Three particles on a line with contact forces, of masses 1, 1 and ∞

In the 1D continuum (ħ = 1), three particles with masses 1, 1 and ∞ have
H = p₁²/2 + p₂²/2 − 2δ(x₁₂) − δ(x₁₃) − 4δ(x₂₃).
E is the bottom of the spectrum, with particle 3 fixed, with no exchange symmetry imposed. Here xᵢⱼ = xᵢ − xⱼ.

Final and intermediate bounds are rounded outwards (lower ones down, upper ones up). Percentage gaps come from the printed bounds.

1. Pairs. If the momentum k is conjugate to a separation x, the lowest level of ak² − gδ(x) is −g²/(4a). A sum of such terms is at least the sum of their minima, and repulsions can be dropped. If each particle splits its kinetic energy equally among its pairs, they get a = 1/2, 1/4, 1/4, and E ≥ −(4/(1/2) + 1/(1/4) + 16/(1/4))/4 = −19.

2. Better shares. Each of these momenta is conjugate to its pair's separation, and is squared using p₃ as a name for −p₁ − p₂:
k₁₂ = 0.78p₁ − 0.22p₂, k₁₂² = 0.78p₁² + 0.22p₂² − 0.1716p₃²
k₁₃ = p₁, k₁₃² = p₁²
k₂₃ = 5p₂/6 − p₃/6, k₂₃² = −5p₁²/36 + 5p₂²/6 + p₃²/6
The kinetic energy is at least 0.464k₁₂² + 0.204k₁₃² + 0.477k₂₃², term by term:
p₁²: 0.78·0.464 + 0.204 − (5/36)·0.477 ≤ 1/2
p₂²: 0.22·0.464 + (5/6)·0.477 ≤ 1/2
p₃²: −0.1716·0.464 + (1/6)·0.477 ≤ 0
So E ≥ −(4/0.464 + 1/0.204 + 16/0.477)/4 ≥ −11.77.

3. Local energy. The kinks of ψ = exp(−(|x₁₂| + |x₁₃| + 4|x₂₃|)) cancel every δ. With the particles in a given order, ψ decays along each gap at a rate that sums the coefficients across it. Let Q = Σ (change of rate at a particle)²/(its mass). With rates in units of 1, Hψ/ψ = −(1/2)Q. Up to symmetry the orders are
123: rates 2, 5; Q = 2² + 3² = 13
132: rates 2, 5; Q = 2² + 5² = 29
213: rates 5, 5; Q = 5² = 25
By Barta's inequality the worst order, 132, gives E ≥ −(1/2)·29 = −14.5.

4. The same ψ as a trial state. An order's weight is its relative multiplicity (1 unless marked) over the product of its rates:
Σ weights = 1/10 + 1/10 + 1/25 = 0.24,
Σ weights·Q = 13/10 + 29/10 + 25/25 = 5.2,
so E ≤ −(1/2)·5.2/0.24 = −65/6 ≤ −10.83.

Result: −11.77 ≤ E ≤ −10.83. Relative to the trial state's total binding, 10.83, the gaps are 75.4% (equal shares), 8.7% (tuned shares) and 33.9% (local energy). Orders equivalent to 132 hold 41.7% of ψ².

The same argument bounds each pair of fragments. Their largest Q add up to one of these values, each shown for one split:
23 and 1: 4² = 16
13 and 2: 1² = 1
12 and 3: 1² + 1² = 2
So the break-up threshold is at least −(1/2)·16 = −8, and the cluster is bound by at least 2.83.

Second case. Three particles with masses 1, 1 and ∞ have
H = p₁²/2 + p₂²/2 − δ(x₁₂) − 2δ(x₁₃) − δ(x₂₃).

1. Pairs. If each particle splits its kinetic energy equally among its pairs, they get a = 1/2, 1/4, 1/4, and E ≥ −(1/(1/2) + 4/(1/4) + 1/(1/4))/4 = −5.5.

2. Better shares. Each of these momenta is conjugate to its pair's separation, and is squared using p₃ as a name for −p₁ − p₂:
k₁₂ = p₁/3 − 2p₂/3, k₁₂² = p₁²/3 + 2p₂²/3 − 2p₃²/9
k₁₃ = 5p₁/6 − p₃/6, k₁₃² = 5p₁²/6 − 5p₂²/36 + p₃²/6
k₂₃ = 0.97p₂ − 0.03p₃, k₂₃² = −0.0291p₁² + 0.97p₂² + 0.03p₃²
The kinetic energy is at least 0.385k₁₂² + 0.456k₁₃² + 0.316k₂₃², term by term:
p₁²: (1/3)·0.385 + (5/6)·0.456 − 0.0291·0.316 ≤ 1/2
p₂²: (2/3)·0.385 − (5/36)·0.456 + 0.97·0.316 ≤ 1/2
p₃²: −(2/9)·0.385 + (1/6)·0.456 + 0.03·0.316 ≤ 0
So E ≥ −(1/0.385 + 4/0.456 + 1/0.316)/4 ≥ −3.634.

3. Local energy. The kinks of ψ = exp(−(1/2)(|x₁₂| + 4|x₁₃| + 2|x₂₃|)) cancel every δ. With rates in units of 1/2, Hψ/ψ = −(1/8)Q. Up to symmetry the orders are
123: rates 5, 6; Q = 5² + 1² = 26
132: rates 5, 3; Q = 5² + 3² = 34
213: rates 3, 6; Q = 3² + 3² = 18
By Barta's inequality the worst order, 132, gives E ≥ −(1/8)·34 = −4.25.

4. The same ψ as a trial state.
Σ weights = 1/30 + 1/15 + 1/18 = 7/45 ≤ 0.15556,
Σ weights·Q = 26/30 + 34/15 + 18/18 = 62/15 ≥ 4.1333,
so E ≤ −(1/8)·4.1333/0.15556 ≤ −3.321.

Result: −3.634 ≤ E ≤ −3.321. Relative to the trial state's total binding, 3.321, the gaps are 65.6% (equal shares), 9.4% (tuned shares) and 28.0% (local energy). Orders equivalent to 132 hold 42.9% of ψ².

The same argument bounds each pair of fragments. Their largest Q add up to one of these values, each shown for one split:
23 and 1: 2² = 4
13 and 2: 4² = 16
12 and 3: 1² + 1² = 2
So the break-up threshold is at least −(1/8)·16 = −2, and the cluster is bound by at least 1.321.

Third case. Three particles with masses 1, 1 and ∞ have
H = p₁²/2 + p₂²/2 − 2δ(x₁₂) − δ(x₁₃) − 6δ(x₂₃).

1. Pairs. If each particle splits its kinetic energy equally among its pairs, they get a = 1/2, 1/4, 1/4, and E ≥ −(4/(1/2) + 1/(1/4) + 36/(1/4))/4 = −39.

2. Better shares. Each of these momenta is conjugate to its pair's separation, and is squared using p₃ as a name for −p₁ − p₂:
k₁₂ = 7p₁/8 − p₂/8, k₁₂² = 7p₁²/8 + p₂²/8 − 7p₃²/64
k₁₃ = p₁, k₁₃² = p₁²
k₂₃ = 0.91p₂ − 0.09p₃, k₂₃² = −0.0819p₁² + 0.91p₂² + 0.09p₃²
The kinetic energy is at least 0.406k₁₂² + 0.185k₁₃² + 0.493k₂₃², term by term:
p₁²: (7/8)·0.406 + 0.185 − 0.0819·0.493 ≤ 1/2
p₂²: (1/8)·0.406 + 0.91·0.493 ≤ 1/2
p₃²: −(7/64)·0.406 + 0.09·0.493 ≤ 0
So E ≥ −(4/0.406 + 1/0.185 + 36/0.493)/4 ≥ −22.07.

3. Local energy. The kinks of ψ = exp(−(|x₁₂| + |x₁₃| + 6|x₂₃|)) cancel every δ. With rates in units of 1, Hψ/ψ = −(1/2)Q. Up to symmetry the orders are
123: rates 2, 7; Q = 2² + 5² = 29
132: rates 2, 7; Q = 2² + 7² = 53
213: rates 7, 7; Q = 7² = 49
By Barta's inequality the worst order, 132, gives E ≥ −(1/2)·53 = −26.5.

4. The same ψ as a trial state.
Σ weights = 1/14 + 1/14 + 1/49 = 8/49 ≤ 0.16327,
Σ weights·Q = 29/14 + 53/14 + 49/49 = 48/7 ≥ 6.8571,
so E ≤ −(1/2)·6.8571/0.16327 ≤ −20.99.

Result: −22.07 ≤ E ≤ −20.99. Relative to the trial state's total binding, 20.99, the gaps are 85.8% (equal shares), 5.1% (tuned shares) and 26.3% (local energy). Orders equivalent to 132 hold 43.75% of ψ².

The same argument bounds each pair of fragments. Their largest Q add up to one of these values, each shown for one split:
23 and 1: 6² = 36
13 and 2: 1² = 1
12 and 3: 1² + 1² = 2
So the break-up threshold is at least −(1/2)·36 = −18, and the cluster is bound by at least 2.99.